Raising a lower bound with cutting planes, one fixed square at a time: 5 electrons in 4 orbitals of the radical [CH2]CN=N with its C1–H6 bond stretched to 1.45 Å

The radical C₂H₅N₂ (SMILES [CH2]CN=N, with its heavy atoms numbered from the left), with its C1–H6 bond stretched from 1.07 to 1.45 Å. We keep 5 electrons in 4 atom-centred combinations of ROHF/6-31G* orbitals of the doublet, and freeze the other 26. They are 1 = sp(N4), 2 = sp(C1→H6), 3 = s(H6), 4 = p(C1).

Let a_p and b_p remove an up and a down electron from orbital p, and E_pq = a_p†a_q + b_p†b_q. Then H = Σ h_pq E_pq + ½ Σ (pq|rs) (E_pq E_rs − δ_qr E_ps) is defined by these rounded integrals, with h_pq = h_qp and (pq|rs) = (qp|rs) = (rs|pq). Any others are set to zero. That can drop small repulsion integrals. With that and the rounding, this H is only a model of the active space. Energies are in millihartree.
h11 = −1803, h22 = −1721, h33 = −1411, h44 = −1532, h13 = −1, h14 = −19, h23 = −238, h24 = 8, h34 = −7
(11|11) = 772, (11|22) = 155, (11|33) = 128, (11|44) = 174, (22|22) = 737, (22|33) = 412, (22|44) = 540, (33|33) = 731, (33|44) = 305, (44|44) = 541
(14|14) = 2, (23|23) = 11, (24|24) = 51, (34|34) = 3
(11|14) = 2, (11|24) = 7, (11|34) = 3, (22|14) = −2, (22|23) = −7, (22|24) = −2, (33|23) = 2, (33|34) = 3, (44|14) = −2, (44|23) = −13, (44|24) = −9, (44|34) = −4
(24|34) = 2

E₀ is the lowest energy of this finite-basis H for 5 electrons with total spin 1/2. ⟨H⟩ is linear in the moments γ_pq = ⟨E_pq⟩ and Γ(pq|rs) = ⟨E_pq E_rs⟩ − δ_qr γ_ps, the spin-free one- and two-electron reduced density matrices (RDMs). As H is real, we can take the state to be real, with γ_pq = γ_qp and Γ(pq|rs) = Γ(rs|pq) = Γ(qp|sr). Minimizing ⟨H⟩ over all values of the moments that meet a chosen set of necessary conditions is a semidefinite program, and gives a lower bound (the variational 2-RDM method, or bootstrap).

Our operators are the excitations E_pq, the triplet excitations M_pq = √6 b_p†a_q, the singlet pairs S_pq = b_q a_p + b_p a_q, the triplet pairs T_pq = √6 a_q a_p, the hole pairs S† and T†, and c_p = √2 a_p and c†. The square roots only clear fractions. Averaging a state over all directions of its spin leaves γ and Γ unchanged, so we always do so, for trial states too. Then γ and Γ determine the averages of our operators' products, through ⟨a_p†a_q⟩ = γ_pq/2, ⟨a_p†b_r†b_s a_q⟩ = [2Γ(pq|rs) + Γ(ps|rq)]/6 and ⟨a_p†a_r†a_s a_q⟩ = [Γ(pq|rs) − Γ(ps|rq)]/6, and the same with a and b exchanged.

The N-representability conditions that we impose are:
- Sum rules, two for the number of electrons and one for the total spin: Σ γ_pp = 5, Σ_r Γ(pq|rr) = 4γ_pq and Σ Γ(pq|qp) = −4.
- The square O†O has ⟨O†O⟩ ≥ 0 for every real combination O of the operators in a chosen basis, so that their moment matrix ⟨A†B⟩ is positive semidefinite. It has a block for each type of operator, and the constant 1 counts as type E. Complete blocks give the P (S, T), Q (S†, T†) and G (E, M) conditions.

For a cubic operator O, the three-body terms cancel in the anticommutator {O†, O} = O†O + OO†, which we take as its square. So ⟨{O†, O}⟩ ≥ 0 is one more condition on the same moments (Erdahl). Cubic operators in the basis get blocks of their own, with entries ⟨{A†, B}⟩. The blocks Ec and Ma hold the products E_pq c_r (spin 1/2) and M_pq a_r (spin 3/2), and if complete they give the T2 condition. Sc and Ta hold S_pq c_r (spin 1/2) and T_pq a_r (spin 3/2), and give T1. Not all are independent, as S_pq c_r + S_qr c_p + S_rp c_q = 0.

This H is small enough to diagonalize, so we do that first. To make a trial state, we take the main kets of the exact lowest state, and optimize and round their amplitudes. This trial state, which we don't normalize, gives an upper bound. In its kets, pq creates the singlet pair a_p†b_q† + a_q†b_p†, pp creates a_p†b_p†, and a lone p creates a_p†.
ψ = 500|11 23 4⟩ + 374|11 22 4⟩ + 319|11 33 4⟩ + 53|11 24 3⟩ + 26|11 22 3⟩ − 18|23 44 1⟩ − 17|11 33 2⟩ − 14|33 44 1⟩ − 13|22 44 1⟩ + 9|11 44 3⟩ + 6|11 44 2⟩
Its energy is U ≈ −5723.412, and its correlation energy, counted from the determinant of its most occupied natural orbitals, is 27. The orbitals hold 2.00, 1.06, 0.95 and 1.00 electrons, each rounded separately. By the gap we mean U minus the lower bound, and by a gain or loss a rise or fall of the lower bound. We also use E₀ to judge our progress and decide when to stop.

We start with every linear and quadratic operator in the basis. The bound is then −5724.201.

Instead of enlarging the basis, we now add cutting planes: single conditions ⟨{O†, O}⟩ ≥ 0, in which O has up to 5 terms with fixed coefficients. The most violated cut on a few operators is the lowest eigenvector of their moment matrix at the minimizer. We also try 1 − θ times that matrix plus θ times the trial state's, which favours an O that nearly annihilates ψ. The eigenvectors are scaled and rounded to integers.

If the square averages to −v at the minimizer and to s in ψ, then moving the minimizer a fraction v/(v + s) of the way to ψ satisfies the cut. So its gain has the ceiling gap × v/(v + s). At each step we search the cubic operators for small sets that give a violated cut, and shortlist up to ten by cheap estimates that use ψ. We make their cuts for θ = 0, 0.5, 0.8 and 0.95, and discard any that the minimizer satisfies. We try the rest by solving again, and keep the best. Those that we show or work through are picked afterwards: the winner, and a random sample that favours cuts from the same set. Choices are made before rounding, and ties or very near ties are broken arbitrarily. Gains, losses and computed bounds follow from the rounded gaps, so a very small gain or loss shows as zero. Moments, matrix entries, weights and other diagnostics are each rounded from unrounded values, so they can disagree in the last digits, or show as zero when small. Numbers are computed in floating point unless they are called proved. Proved bounds are rounded outwards, and the windows between them come from the printed numbers, as do percentages. By the minimizer we mean the optimal moments, taken near their analytic centre if they aren't unique.

The dual solution is a certificate: it writes ⟨H⟩ as the bound plus nonnegative terms, such as weighted squares. A term's slack is its value in ψ, so the slacks add up to the gap and show where the bound, or ψ, falls short. In a tight certificate, an operator's square can therefore have a large weight only if the operator nearly annihilates ψ. A certificate's split into squares isn't unique, so squares that we quote in different places can come from different splits.

Step 1. The gap is 0.789. We try 10 cuts, and show 6.
Terms with most slack, taking at most one from each block: the square of M23 − 0.93 M22 − 0.9 M32 + 0.45 M33 + … with weight 61 has 0.61.
The minimizer has Γ(24|42) = −0.662 (−0.629 in ψ; coefficient 51 in ⟨H⟩, counting every term with this moment). For A = E42c3 and B = E43c2,
⟨{A†, A}⟩ = 2γ44 + Γ(22|33) + 2Γ(24|42) − Γ(33|44) = 0.384
⟨{A†, B}⟩ = −γ44 + Γ(23|32) − Γ(24|42) − Γ(34|43) = 0.644, ⟨{B†, B}⟩ = 2γ44 + Γ(22|33) − Γ(22|44) + 2Γ(34|43) = 0.93
In ψ, these entries are 0.4499; 0.62516, 0.8824.
θ | O | ⟨{O†, O}⟩ | in ψ | ceiling | gain
0 | 3A − 2B | −0.55 | 0.077 | 0.69 | 0.434
0.8 | 7A − 5B | −3.0 | 0.34 | 0.71 | 0.442
0 | 3 S24c3 − 2 S34c2 + S22c4 − S33c4 | −0.92 | 0.004 | 0.79 | 0.238
0.8 | 12 S24c3 + 5 S23c4 | −3.4 | <0.01 | 0.79 | 0.667
0.8 | 12 S34c2 + 7 S23c4 | −3.4 | <0.01 | 0.79 | 0.667
0.95 | 7 S24c3 − 5 S34c2 | −3.4 | <0.01 | 0.79 | 0.667
We keep the square of 12 S24c3 + 5 S23c4. To see why S24c3 and S23c4 go together, note that S24c3|11 23 4⟩ = −0.5 S23c4|11 23 4⟩ and S24c3|11 24 3⟩ = S23c4|11 23 4⟩. In ψ, |11 23 4⟩ and |11 24 3⟩ have amplitudes 500 and 53, so they cancel in S24c3 + 0.39 S23c4. Its square averages to 0.0018 in ψ, against 0.45 for S24c3 alone.

Step 2. The gap is 0.122. We try 11 cuts, and show 5.
Slack in each block or other part of the certificate, leaving out any that rounds to zero: E 0.012, M 0.047, S 0.032, S† 0.027, T† 0.001, cuts 0.003.
Terms with most slack: the square of M32 − 0.67 M33 − 0.63 M23 + 0.55 M22 + … with weight 7.4 has 0.047; the square of S22 − 0.75 S23 + 0.21 S44 − 0.05 S33 + … with weight 51 has 0.028; the square of S33† − 0.74 S12† + 0.58 S23† − 0.44 S14† + … with weight 16 has 0.026.
The minimizer has Γ(24|43) = −0.481 (−0.466 in ψ; coefficient 4 in ⟨H⟩) and Γ(24|42) = −0.655 (−0.629 in ψ; coefficient 51 in ⟨H⟩). For A = S34c2, B = S22c4, C = S23c4 and D = S33c4,
⟨{A†, A}⟩ = 4 − 2γ22 − 2γ33 − 2γ44 + Γ(22|33) + Γ(22|44) + 2Γ(33|44) + 2Γ(34|43) = 0.946
⟨{A†, B}⟩ = 2γ23 − 2Γ(22|23) − 2Γ(23|44) − 2Γ(24|43) = −0.0556, ⟨{B†, B}⟩ = 8 − 8γ22 − 4γ44 + 4Γ(22|22) + 4Γ(22|44) = 1.383
⟨{A†, C}⟩ = −2 + γ22 + γ33 + γ44 − Γ(22|33) − Γ(23|32) + Γ(24|42) − Γ(33|44) − Γ(34|43) = −1.5613, ⟨{B†, C}⟩ = −4γ23 + 4Γ(22|23) + 2Γ(23|44) = 0.151, ⟨{C†, C}⟩ = 4 − 2γ22 − 2γ33 − 2γ44 + 2Γ(22|33) + Γ(22|44) + 2Γ(23|32) + Γ(33|44) = 2.574
⟨{A†, D}⟩ = 2γ23 − 2Γ(23|33) + 2Γ(24|43) = 0.0527, ⟨{B†, D}⟩ = 4Γ(23|23) = 1.3664, ⟨{C†, D}⟩ = −4γ23 + 4Γ(23|33) + 2Γ(23|44) = −0.145, ⟨{D†, D}⟩ = 8 − 8γ33 − 4γ44 + 4Γ(33|33) + 4Γ(33|44) = 1.384
In ψ, these entries are 0.879; −0.0887, 1.39; −1.506, 0.152, 2.58; 0.086, 1.373, −0.1467, 1.39.
θ | O | ⟨{O†, O}⟩ | in ψ | ceiling | gain
0 | 3A − 2B + 2C + 2D | −0.86 | 0.002 | 0.122 | 0.057
0.95 | 4 E42c2 − 4 E43c3 − 2 E42c3 + E43c2 | −0.79 | 0.074 | 0.112 | 0.050
0.95 | 6 M23a4 + 6 M32a4 − 3 M33a4 − 2 M22a4 | −1.9 | 0.31 | 0.105 | 0.045
0.95 | 7 S22c4 − 7 S33c4 + 2 S24c3 | −2.0 | 0.01 | 0.121 | 0.056
0.8 | 2 S22c4 + 2 S24c3 − 2 S33c4 − S34c2 | −0.86 | 0.002 | 0.122 | 0.057
We keep the square of 3 S34c2 − 2 S22c4 + 2 S23c4 + 2 S33c4. Note that S22c4|11 22 4⟩ = S33c4|11 33 4⟩. These kets have amplitudes 374 and 319 in ψ, so they cancel in S22c4 − 1.2 S33c4. Its square averages to 0.10 in ψ, against 1.4 for S22c4 alone.

Step 3. The gap is 0.065. We try 23 cuts, and show 6.
Terms with most slack: the square of M23 − 0.92 M32 + 0.78 M33 − 0.64 M22 + … with weight 4.1 has 0.035; the square of E22 − 0.48 E23 + 0.41 E32 − 0.68 + … with weight 175 has 0.011.
The minimizer has Γ(24|42) = −0.67 (−0.63 in ψ; coefficient 51 in ⟨H⟩). For A = S24c3, B = S22c3 and C = S23c4,
⟨{A†, A}⟩ = 4 − 2γ22 − 2γ33 − 2γ44 + Γ(22|33) + 2Γ(22|44) + 2Γ(24|42) + Γ(33|44) = 0.3745
⟨{A†, B}⟩ = −4γ24 + 4Γ(22|24) + 2Γ(24|33) = −0.0181, ⟨{B†, B}⟩ = 8 − 8γ22 − 4γ33 + 4Γ(22|22) + 4Γ(22|33) = 0.004
⟨{A†, C}⟩ = −2 + γ22 + γ33 + γ44 − Γ(22|33) − Γ(22|44) − Γ(23|32) − Γ(24|42) + Γ(34|43) = −0.9846, ⟨{B†, C}⟩ = 2γ24 − 2Γ(22|24) + 2Γ(23|34) = 0.0525, ⟨{C†, C}⟩ = 4 − 2γ22 − 2γ33 − 2γ44 + 2Γ(22|33) + Γ(22|44) + 2Γ(23|32) + Γ(33|44) = 2.569
In ψ, these entries are 0.446787; −0.01924, 0.0043; −1.0735, 0.04624, 2.57946.
θ | O | ⟨{O†, O}⟩ | in ψ | ceiling | gain
0 | 5A − 2B + 2C | −0.10 | 0.050 | 0.043 | 0.022
0.5 | 5A + 2C − B | −0.079 | 0.029 | 0.048 | 0.026
0.8 | 17A + 7C − 2B | −0.45 | 0.053 | 0.058 | 0.032
0.95 | 27 M33a4 + 24 M22a4 − M43a4 | −0.11 | 1.0 | 0.006 | 0.000
0.8 | 17 S24c3 + 7 S23c4 | −0.23 | 0.022 | 0.059 | 0.029
0.5 | 5 S34c2 + 3 S23c4 | −0.054 | 0.018 | 0.049 | 0.023
We keep the square of 17 S24c3 + 7 S23c4 − 2 S22c3.

Step 4. The gap is 0.033. We try 23 cuts, and show 6.
Terms with most slack: the square of S12† − 0.83 S23† − 0.69 S13† − 0.61 S22† + … with weight 55 has 0.006; the square of E22 − 0.6 E23 + 0.53 E12 − 0.53 + … with weight 140 has 0.005; the square of S23 − 0.9 S33 − 0.5 S22 − 0.2 S44 + … with weight 37 has 0.005.
For A = S22c3, B = S33c2 and C = S33c4,
⟨{A†, A}⟩ = 8 − 8γ22 − 4γ33 + 4Γ(22|22) + 4Γ(22|33) = 0.00440
⟨{A†, B}⟩ = 4γ23 − 4Γ(22|23) − 4Γ(23|33) = −0.00252, ⟨{B†, B}⟩ = 8 − 4γ22 − 8γ33 + 4Γ(22|33) + 4Γ(33|33) = 0.00202
⟨{A†, C}⟩ = −4Γ(23|24) = 0.0731, ⟨{B†, C}⟩ = −4γ24 + 4Γ(24|33) = −0.020, ⟨{C†, C}⟩ = 8 − 8γ33 − 4γ44 + 4Γ(33|33) + 4Γ(33|44) = 1.39
In ψ, these entries are 0.0043484; −0.0022288, 0.001867; 0.066978, −0.01826, 1.3903.
θ | O | ⟨{O†, O}⟩ | in ψ | ceiling | gain
0 | 21A + 14B − C | −0.27 | 0.062 | 0.027 | 0.006
0.5 | 23A + 17B − C | −0.35 | 0.027 | 0.031 | 0.009
0.8 | 25A + 20B − C | −0.43 | 0.008 | 0.032 | 0.011
0.95 | 26A + 21B − C | −0.46 | 0.003 | 0.033 | 0.011
0.8 | 17 S24c3 − 14 S33c2 + 14 S44c2 − 11 S34c2 − S14c2 | −1.2 | 0.04 | 0.032 | 0.002
0.8 | 40 S44c3 + 31 S22c3 − 4 S33c4 − 3 S14c3 | −2.4 | 0.42 | 0.028 | 0.006
We keep the square of 26 S22c3 + 21 S33c2 − S33c4.

Step 5. The gap is 0.022. We try 15 cuts, and show 6.
Slack by part: E 0.004, M 0.002, S† 0.007, T† 0.001, cuts 0.008.
The minimizer has Γ(24|42) = −0.6324 (−0.6294 in ψ; coefficient 51 in ⟨H⟩) and Γ(23|42) = −0.0416 (−0.0405 in ψ; coefficient 0 in ⟨H⟩). For A = S24c3, B = S33c2, C = S44c2, D = S34c2 and F = S14c2,
⟨{A†, A}⟩ = 4 − 2γ22 − 2γ33 − 2γ44 + Γ(22|33) + 2Γ(22|44) + 2Γ(24|42) + Γ(33|44) = 0.4406
⟨{A†, B}⟩ = 2γ34 − 2Γ(22|34) − 2Γ(23|42) − 2Γ(33|34) = 0.0280, ⟨{B†, B}⟩ = 8 − 4γ22 − 8γ33 + 4Γ(22|33) + 4Γ(33|33) = 0.0021
⟨{A†, C}⟩ = 2γ34 + 2Γ(23|42) − 2Γ(34|44) = −0.0282, ⟨{B†, C}⟩ = 4Γ(34|34) = −0.0014, ⟨{C†, C}⟩ = 8 − 4γ22 − 8γ44 + 4Γ(22|44) + 4Γ(44|44) = 0.0078
⟨{A†, D}⟩ = −2 + γ22 + γ33 + γ44 − Γ(22|44) + Γ(23|32) − Γ(24|42) − Γ(33|44) − Γ(34|43) = 0.6254, ⟨{B†, D}⟩ = −4γ34 + 2Γ(22|34) + 4Γ(33|34) = 0.0366, ⟨{C†, D}⟩ = −4γ34 + 2Γ(22|34) + 4Γ(34|44) = −0.0362, ⟨{D†, D}⟩ = 4 − 2γ22 − 2γ33 − 2γ44 + Γ(22|33) + Γ(22|44) + 2Γ(33|44) + 2Γ(34|43) = 0.8876
⟨{A†, F}⟩ = γ13 + Γ(12|23) − Γ(13|44) − Γ(14|43) = −0.003, ⟨{B†, F}⟩ = 4Γ(13|43) = −0.002, ⟨{C†, F}⟩ = −4γ14 + 2Γ(14|22) + 4Γ(14|44) = 0.078, ⟨{D†, F}⟩ = −2γ13 + Γ(13|22) + 2Γ(13|44) + 2Γ(14|43) = 0.005, ⟨{F†, F}⟩ = 4 − 2γ11 − 2γ22 − 2γ44 + Γ(11|22) + 2Γ(11|44) + 2Γ(14|41) + Γ(22|44) = 1.05
In ψ, these entries are 0.4468; 0.02603, 0.0019; −0.02603, −0.0012, 0.0075; 0.6267, 0.0365, −0.0365, 0.8793; 0.000, 0, 0.077, 0.000, 1.05.
θ | O | ⟨{O†, O}⟩ | in ψ | ceiling | gain
0 | 16A − 13B + 12C − 10D − F | −1.6 | 0.17 | 0.020 | 0.002
0.5 | 17A − 14B + 13C − 11D − F | −1.9 | 0.04 | 0.022 | 0.002
0.95 | 17A − 15B + 14C − 11D − F | −2.0 | 0.05 | 0.021 | 0.001
0.95 | 17 S24c3 + 7 S23c4 − 3 S33c2 | −0.13 | 0.012 | 0.020 | 0.002
0.8 | 10 S24c3 − 6 S33c2 + 4 S23c4 + S44c2 | −0.16 | 0.018 | 0.020 | 0.001
0.95 | 10 S24c3 − 7 S34c2 − 3 S33c2 | −0.13 | 0.012 | 0.020 | 0.002
We keep the square of 16 S24c3 − 13 S33c2 + 12 S44c2 − 10 S34c2 − S14c2. Note that S24c3|11 23 4⟩ = S34c2|11 23 4⟩ and S24c3|11 24 3⟩ = −2 S34c2|11 23 4⟩. In ψ, |11 23 4⟩ and |11 24 3⟩ have amplitudes 500 and 53, so they cancel in S24c3 − 0.79 S34c2. Its square averages to 0.0053 in ψ, against 0.45 for S24c3 alone.

Step 6. The gap is 0.020. We try 19 cuts, and show 7.
Terms with most slack: the square of S24c3 + 0.41 S23c4 − 0.12 S22c3 with weight 24 has 0.004; the square of S12† − 0.78 S23† − 0.62 S33† − 0.62 S14† + … with weight 57 has 0.003.
The minimizer has Γ(24|42) = −0.637 (−0.629 in ψ; coefficient 51 in ⟨H⟩). For A = S24c3, B = S34c2 and C = S22c3,
⟨{A†, A}⟩ = 4 − 2γ22 − 2γ33 − 2γ44 + Γ(22|33) + 2Γ(22|44) + 2Γ(24|42) + Γ(33|44) = 0.43249
⟨{A†, B}⟩ = −2 + γ22 + γ33 + γ44 − Γ(22|44) + Γ(23|32) − Γ(24|42) − Γ(33|44) − Γ(34|43) = 0.623497, ⟨{B†, B}⟩ = 4 − 2γ22 − 2γ33 − 2γ44 + Γ(22|33) + Γ(22|44) + 2Γ(33|44) + 2Γ(34|43) = 0.89811
⟨{A†, C}⟩ = −4γ24 + 4Γ(22|24) + 2Γ(24|33) = −0.01919, ⟨{B†, C}⟩ = 2γ24 − 2Γ(22|24) − 2Γ(23|34) − 2Γ(24|33) = −0.02684, ⟨{C†, C}⟩ = 8 − 8γ22 − 4γ33 + 4Γ(22|22) + 4Γ(22|33) = 0.0043
In ψ, these entries are 0.446787; 0.6267136, 0.87925; −0.019237, −0.0270, 0.0043.
θ | O | ⟨{O†, O}⟩ | in ψ | ceiling | gain
0 | 13A − 9B + 2C | −0.075 | 0.064 | 0.011 | 0.000
0.5 | 10A − 7B + C | −0.037 | 0.020 | 0.013 | 0.000
0.8 | 17A − 12B + C | −0.073 | 0.033 | 0.014 | 0.000
0.95 | 31A − 22B | −0.14 | 0.082 | 0.013 | 0.000
0 | 19 S22c3 + 18 S24c3 − 12 S34c2 − S22c4 | −0.52 | 0.16 | 0.015 | 0.000
0 | 22 S24c3 + 9 S23c4 | −0.060 | 0.075 | 0.009 | 0.000
0.5 | 17 S34c2 + 10 S23c4 | −0.033 | 0.022 | 0.012 | 0.000
We keep the square of 31 S24c3 − 22 S34c2.

Step 7. The gap is 0.020. We try 16 cuts, and show 6.
The minimizer has Γ(22|34) = 0.0388 (0.0367 in ψ; coefficient 0 in ⟨H⟩). For A = S22c3, B = S22c4 and C = S34c2,
⟨{A†, A}⟩ = 8 − 8γ22 − 4γ33 + 4Γ(22|22) + 4Γ(22|33) = 0.00449
⟨{A†, B}⟩ = −4γ34 + 4Γ(22|34) = 0.07424, ⟨{B†, B}⟩ = 8 − 8γ22 − 4γ44 + 4Γ(22|22) + 4Γ(22|44) = 1.390
⟨{A†, C}⟩ = 2γ24 − 2Γ(22|24) − 2Γ(23|34) − 2Γ(24|33) = −0.0304, ⟨{B†, C}⟩ = 2γ23 − 2Γ(22|23) − 2Γ(23|44) − 2Γ(24|43) = −0.088, ⟨{C†, C}⟩ = 4 − 2γ22 − 2γ33 − 2γ44 + Γ(22|33) + Γ(22|44) + 2Γ(33|44) + 2Γ(34|43) = 0.88
In ψ, these entries are 0.0043484; 0.07235, 1.390; −0.0270, −0.0887, 0.879.
θ | O | ⟨{O†, O}⟩ | in ψ | ceiling | gain
0 | 37A − 2B + C | −0.30 | 0.041 | 0.018 | 0.003
0.5 | 38A − 2B + C | −0.32 | 0.024 | 0.019 | 0.004
0.8 | 39A − 2B + C | −0.33 | 0.015 | 0.019 | 0.004
0.5 | 13 S24c3 − 12 S22c3 + 12 S44c3 − 10 S34c2 − S14c3 | −0.75 | 0.021 | 0.019 | 0.003
0.5 | 22 S22c3 − 16 S24c3 + 12 S34c2 − S22c4 | −0.89 | 0.024 | 0.019 | 0.004
0 | 7 S24c3 − 5 S34c2 + S44c3 | −0.014 | 0.014 | 0.010 | 0.003
We keep the square of 39 S22c3 − 2 S22c4 + S34c2. Note that S22c3|11 22 3⟩ = S22c4|11 22 4⟩. These kets have amplitudes 26 and 374 in ψ, so they cancel in S22c3 − 0.07 S22c4. Its square averages to 0.0010 in ψ, against 0.0043 for S22c3 alone.

Step 8. The gap is 0.016. We try 10 cuts, and show 6.
The minimizer has Γ(12|24) = −0.0154 (−0.0172 in ψ; coefficient 0 in ⟨H⟩). For A = S24c3, B = S34c2, C = S12c3 and D = S33c1,
⟨{A†, A}⟩ = 4 − 2γ22 − 2γ33 − 2γ44 + Γ(22|33) + 2Γ(22|44) + 2Γ(24|42) + Γ(33|44) = 0.446201
⟨{A†, B}⟩ = −2 + γ22 + γ33 + γ44 − Γ(22|44) + Γ(23|32) − Γ(24|42) − Γ(33|44) − Γ(34|43) = 0.626710, ⟨{B†, B}⟩ = 4 − 2γ22 − 2γ33 − 2γ44 + Γ(22|33) + Γ(22|44) + 2Γ(33|44) + 2Γ(34|43) = 0.88023
⟨{A†, C}⟩ = −2γ14 + 2Γ(12|24) + 2Γ(14|22) + Γ(14|33) = 0.00802, ⟨{B†, C}⟩ = γ14 − Γ(12|24) − Γ(13|34) − Γ(14|22) − Γ(14|33) = −0.00025, ⟨{C†, C}⟩ = 4 − 2γ11 − 2γ22 − 2γ33 + 2Γ(11|22) + Γ(11|33) + 2Γ(12|21) + Γ(22|33) = 0.6535
⟨{A†, D}⟩ = −2Γ(12|34) − 2Γ(14|32) = −0.03307, ⟨{B†, D}⟩ = 2Γ(12|34) = −0.03475, ⟨{C†, D}⟩ = 2γ23 − 2Γ(11|23) − 2Γ(12|31) − 2Γ(23|33) = −0.8695, ⟨{D†, D}⟩ = 8 − 4γ11 − 8γ33 + 4Γ(11|33) + 4Γ(33|33) = 1.1757
In ψ, these entries are 0.446787; 0.6267136, 0.87925; 0.00411, 0, 0.6537; −0.03120, −0.03714, −0.8690, 1.1745.
θ | O | ⟨{O†, O}⟩ | in ψ | ceiling | gain
0 | 35A − 25B − 7C − 5D | −0.58 | 0.28 | 0.011 | 0.001
0.5 | 40A − 29B − 5C − 4D | −0.16 | 0.43 | 0.004 | 0.000
0.8 | 35A − 25B − 3C − 2D | −0.42 | 0.041 | 0.015 | 0.005
0.95 | 40A − 29B − 3C − 2D | −0.33 | 0.18 | 0.010 | 0.001
0.8 | 40 S24c3 − 29 S34c2 − 4 S12c3 − 3 S22c3 − 3 S33c1 | −0.51 | 0.15 | 0.012 | 0.001
0.95 | 37 S22c3 − 37 S44c3 − 36 S24c3 + 28 S34c2 + 3 S14c3 | −2.5 | 0.16 | 0.015 | 0.000
We keep the square of 35 S24c3 − 25 S34c2 − 3 S12c3 − 2 S33c1.

Step 9. The gap is 0.011. We try 10 cuts, and show 5.
Terms with most slack: the square of E12 + 0.6 E13 + 0.19 E33 + 0.13 E14 + … with weight 120 has 0.002; the square of M14 − 0.12 M12 + 0.07 M13 + 0.04 M23 + … with weight 55 has 0.001.
The minimizer has Γ(24|42) = −0.636 (−0.629 in ψ; coefficient 51 in ⟨H⟩). For A = S24c3, B = S34c2, C = S44c1, D = S44c2 and F = S11c4,
⟨{A†, A}⟩ = 4 − 2γ22 − 2γ33 − 2γ44 + Γ(22|33) + 2Γ(22|44) + 2Γ(24|42) + Γ(33|44) = 0.434610
⟨{A†, B}⟩ = −2 + γ22 + γ33 + γ44 − Γ(22|44) + Γ(23|32) − Γ(24|42) − Γ(33|44) − Γ(34|43) = 0.623935, ⟨{B†, B}⟩ = 4 − 2γ22 − 2γ33 − 2γ44 + Γ(22|33) + Γ(22|44) + 2Γ(33|44) + 2Γ(34|43) = 0.89543
⟨{A†, C}⟩ = 2Γ(13|42) = 0.00143, ⟨{B†, C}⟩ = 2Γ(12|43) = 0.00167, ⟨{C†, C}⟩ = 8 − 4γ11 − 8γ44 + 4Γ(11|44) + 4Γ(44|44) = 0.0070
⟨{A†, D}⟩ = 2γ34 + 2Γ(23|42) − 2Γ(34|44) = −0.02523, ⟨{B†, D}⟩ = −4γ34 + 2Γ(22|34) + 4Γ(34|44) = −0.03572, ⟨{C†, D}⟩ = −4γ12 + 4Γ(12|44) = 0.0011, ⟨{D†, D}⟩ = 8 − 4γ22 − 8γ44 + 4Γ(22|44) + 4Γ(44|44) = 0.007
⟨{A†, F}⟩ = −2Γ(12|13) = 0.00, ⟨{B†, F}⟩ = −2Γ(12|13) = 0.00, ⟨{C†, F}⟩ = 4γ14 − 4Γ(11|14) − 4Γ(14|44) = −0.15, ⟨{D†, F}⟩ = −4Γ(12|14) = 0.00, ⟨{F†, F}⟩ = 8 − 8γ11 − 4γ44 + 4Γ(11|11) + 4Γ(11|44) = 3.99
In ψ, these entries are 0.446787; 0.626714, 0.87925; 0, 0, 0.0072; −0.02603, −0.03653, 0.0014, 0.008; 0, 0, −0.15, 0, 3.99.
θ | O | ⟨{O†, O}⟩ | in ψ | ceiling | gain
0.5 | 20A − 14B − 3C + D | −0.032 | 0.13 | 0.002 | 0.000
0.8 | 40A − 28B − 2C + D | −0.25 | 0.35 | 0.005 | 0.000
0.8 | 40 S24c3 − 28 S34c2 − S44c1 | −0.24 | 0.36 | 0.004 | 0.000
0 | 39 S24c3 + 16 S23c4 | −0.078 | 0.18 | 0.003 | 0.000
0.5 | 17 S24c3 − 12 S34c2 | −0.022 | 0.034 | 0.004 | 0.000
We keep the square of 40 S24c3 − 28 S34c2 − 2 S44c1 + S44c2.

Step 10. The gap is 0.011. We try 5 cuts, and show 4.
Slack by part: E 0.003, M 0.001, S 0.001, S† 0.002, cuts 0.004.
For A = S24c3, B = S34c2 and C = S33c2,
⟨{A†, A}⟩ = 4 − 2γ22 − 2γ33 − 2γ44 + Γ(22|33) + 2Γ(22|44) + 2Γ(24|42) + Γ(33|44) = 0.442092
⟨{A†, B}⟩ = −2 + γ22 + γ33 + γ44 − Γ(22|44) + Γ(23|32) − Γ(24|42) − Γ(33|44) − Γ(34|43) = 0.625721, ⟨{B†, B}⟩ = 4 − 2γ22 − 2γ33 − 2γ44 + Γ(22|33) + Γ(22|44) + 2Γ(33|44) + 2Γ(34|43) = 0.885606
⟨{A†, C}⟩ = 2γ34 − 2Γ(22|34) − 2Γ(23|42) − 2Γ(33|34) = 0.02549, ⟨{B†, C}⟩ = −4γ34 + 2Γ(22|34) + 4Γ(33|34) = 0.03585, ⟨{C†, C}⟩ = 8 − 4γ22 − 8γ33 + 4Γ(22|33) + 4Γ(33|33) = 0.00185
In ψ, these entries are 0.446787; 0.626714, 0.87925; 0.02603, 0.03653, 0.00187.
θ | O | ⟨{O†, O}⟩ | in ψ | ceiling | gain
0 | 13A − 9B − 5C | −0.012 | 0.026 | 0.003 | 0.001
0.5 | 10A − 7B − 2C | −0.0054 | 0.011 | 0.004 | 0.001
0 | 40 S33c2 + 26 S33c4 − 25 S22c4 − 9 S24c3 | −0.29 | 0.44 | 0.004 | 0.000
0.5 | 40 S33c2 − 22 S24c3 + 19 S33c4 − 18 S22c4 + 10 S34c2 | −0.39 | 0.51 | 0.005 | 0.000
We keep the square of 10 S24c3 − 7 S34c2 − 2 S33c2.

Step 11. The gap is 0.010. We try 4 cuts, and show 3.
The minimizer has γ24 = −0.0301 (−0.0308 in ψ; coefficient 16 in ⟨H⟩). For A = S33c2, B = S33c4, C = S22c4 and D = S24c3,
⟨{A†, A}⟩ = 8 − 4γ22 − 8γ33 + 4Γ(22|33) + 4Γ(33|33) = 0.001861
⟨{A†, B}⟩ = −4γ24 + 4Γ(24|33) = −0.019494, ⟨{B†, B}⟩ = 8 − 8γ33 − 4γ44 + 4Γ(33|33) + 4Γ(33|44) = 1.389287
⟨{A†, C}⟩ = −4Γ(23|43) = −0.026406, ⟨{B†, C}⟩ = 4Γ(23|23) = 1.371982, ⟨{C†, C}⟩ = 8 − 8γ22 − 4γ44 + 4Γ(22|22) + 4Γ(22|44) = 1.388968
⟨{A†, D}⟩ = 2γ34 − 2Γ(22|34) − 2Γ(23|42) − 2Γ(33|34) = 0.025499, ⟨{B†, D}⟩ = 2γ23 − 2Γ(23|33) − 2Γ(23|44) − 2Γ(24|43) = 0.05984, ⟨{C†, D}⟩ = 2γ23 − 2Γ(22|23) + 2Γ(24|43) = −0.06262, ⟨{D†, D}⟩ = 4 − 2γ22 − 2γ33 − 2γ44 + Γ(22|33) + 2Γ(22|44) + 2Γ(24|42) + Γ(33|44) = 0.43862
In ψ, these entries are 0.001867; −0.018261, 1.39027; −0.025527, 1.37273, 1.38996; 0.02603, 0.06079, −0.06358, 0.4468.
θ | O | ⟨{O†, O}⟩ | in ψ | ceiling | gain
0 | 40A + 24B − 23C − 9D | −0.15 | 0.35 | 0.003 | 0.000
0.5 | 40A + 18B − 17C − 7D | −0.064 | 0.31 | 0.002 | 0.000
0 | 35 S33c2 − 29 S22c3 + 29 S33c4 − 27 S22c4 − 11 S24c3 | −0.57 | 0.28 | 0.007 | 0.000
We keep the square of 35 S33c2 − 29 S22c3 + 29 S33c4 − 27 S22c4 − 11 S24c3.

Steps 12 and 13, showing only what we keep:
step | gap | θ | O | ⟨{O†, O}⟩ | in ψ | ceiling | gain
12 | 0.010 | 0 | 10 S33c2 − 9 S24c3 + 6 S34c2 + 4 S22c3 | −0.030 | 0.023 | 0.006 | 0.000
13 | 0.010 | 0 | 40 S24c3 − 28 S34c2 + 26 S33c1 − 22 S22c1 − 3 S24c1 | −0.57 | 0.50 | 0.005 | 0.000

With 13 cuts, the bound is −5723.422 and the gap is 0.010. We stop here, because our limited search finds no candidate that gains much, though a wider one might. These are the cuts' weights in the final certificate, and what each is now worth:
step | gain when added | weight now | loss if removed now
1 | 0.667 | 0 | 0.000
2 | 0.057 | 0.057 | 0.001
3 | 0.032 | 0 | 0.000
4 | 0.011 | 0.026 | 0.002
5 | 0.002 | 0 | 0.000
6 | 0.000 | 0 | 0.000
7 | 0.004 | 0.013 | 0.003
8 | 0.005 | 0.033 | 0.005
9 | 0.000 | 0.002 | 0.000
10 | 0.001 | 0 | 0.000
11 | 0.000 | 0 | 0.000
12 | 0.000 | 0.019 | 0.000
13 | 0.000 | 0.001 | 0.000
Putting the cuts' terms into the basis instead (14 more operators), so that the solver can choose the coefficients, leaves a gap of 0.007.

Completing every cubic block would leave a gap of 0.006.

The sum-of-squares certificate for the conditions that we chose, rounded to rational numbers and verified in exact arithmetic, proves E₀ ≥ −5723.422.

With the trial state, we have proved −5723.422 ≤ E₀ ≤ −5723.411, a window of 0.011, or 0.041% of ψ's correlation energy. Our earlier diagonalization gave E₀ ≈ −5723.418, so the lower bound is off by 0.004 and the upper by 0.007.